A sum of squares for two coupled anharmonic coordinates

A particle in two dimensions has H = −∇² + V with V = 4x⁴ − x²y²/4 + y⁴ − x²/4 (ħ²/2m = 1). E₀ is its lowest energy. Enclose E₀ between a sum of squares and a Gaussian.

Bounds are rounded outwards (lower ones down, upper ones up). Gaps and percentages come from the rounded numbers as printed.

For any real vector field W, H = ΣAᵢ†Aᵢ + U with Aᵢ = ∂ᵢ + Wᵢ and U = V + div W − |W|². So E₀ ≥ min U.

W = (x, y) has div W = 2 and |W|² = x² + y², so
  U = 4x⁴ − x²y²/4 + y⁴ − 5x²/4 − y² + 2
    = 4(x² − y²/32 − 5/32)² + (255/256)(y² − 133/255)² + 416/255
and E₀ ≥ 416/255 > 1.63.

W = (3x/2, y) has div W = 5/2 and |W|² = 9x²/4 + y², so
  U = 4x⁴ − x²y²/4 + y⁴ − 5x²/2 − y² + 5/2
    = 4(x² − y²/32 − 5/16)² + (255/256)(y² − 46/85)² + 309/170
and E₀ ≥ 309/170 > 1.81.

Upper bound. Let ψ² be Gaussian with variances (α, β) and mean 0, so that its kinetic energy is 1/(4α) + 1/(4β). Here ⟨V⟩ = 12α² − αβ/4 + 3β² − α/4. With α = 1/5 and β = 2/5, E₀ ≤ (5/4 + 5/8) + (12/25 − 1/50 + 12/25 − 1/20) = 553/200 < 2.77.

So 1.81 ≤ E₀ ≤ 2.77, a gap of 36% of the zero-point energy (2.67). Numerically (uncertified) E₀ ≈ 2.665. On the same scale the lower bounds 1.63 and 1.81 miss it by 39% and 32%, and the upper by 3.9%.